Ground state of 5 particles with the Yukawa repulsion exp(−r)/r on a cone

5 identical classical particles lie on the cone z = 0.5ρ, ρ ≤ 1 (ρ is the distance from the z axis). Each of the 10 pairs adds v = exp(−r)/r, with r the straight-line distance. Enclose the lowest energy E₀ over all configurations.

Bounds are rounded outwards (lower ones down, upper ones up). Gaps come from the printed bounds.

The tangent in r² at r = 1.58 gives v ≥ 0.29853 − 0.067365r² (rounded outwards). All points lie in a ball of squared radius 1, so Σ_pairs r² ≤ 25, and E₀ ≥ 1.301. A regular 5-gon at ρ = 1 has the distances 1.176, 1.902. Unrounded, they give v = 0.2625473, 0.07846690, so E₀ ≤ 1.705071.

The best of 600 numerical descents (point group D5h), with its particles grouped by place on the meridian, and with distances and energies from the unrounded positions:
particles | ρ | z | azimuths φ (°) | nearest r | Σv within
5 | 1 | 0.5 | 0 72 144 216 288 | 1.176 | 1.705071
The total, verified and rounded up, gives E₀ ≤ 1.705071.

Let K(x, x′) = Σ_m K_m(s, s′) cos m(φ − φ′), s being the place on the meridian. If each K_m is a positive semidefinite form in a few functions of s, then Σ_ij K, with i = j included, is a sum of squares. Subtracting it and sharing the one-body terms among the pairs gives E₀ ≥ 10 min [v − 2K(x, x′) + W(x) + W(x′)] with W = −K(x, x)/4. With functions adapted to the trial configuration above, a semidefinite program picks K at sampled positions, and the minimum is then bounded rigorously on small cells that cover all positions. Its dual, the relaxed optimum, is a pair distribution that no configuration need have. The table gives its (uncertified) particle count and mean z. Gaps are relative to 5a|v′(a)| = 2.84, with a = 1.18 the median nearest distance.
functions for m = 0, 1, … | relaxed optimum | lower bound | gap | seconds
2 1 | 5 at 0.5 | 1.298 | 14% | 6.3
3 1 1 1 | 5 at 0.5 | 1.705003 | 0.0024% | 7.1

A harmonic costs nothing on a thin ring where its own sum vanishes. On the trial's largest row, the unrounded angles give Σ_ij cos m(φ − φ′) = 0 for m = 1 to 3. Most of the best kernel's gap of 6.8×10⁻⁵ is lost in passing from sampled positions to whole cells.

In all, 1.705003 ≤ E₀ ≤ 1.705071, a gap of 0.0024% against the tangent's 14%.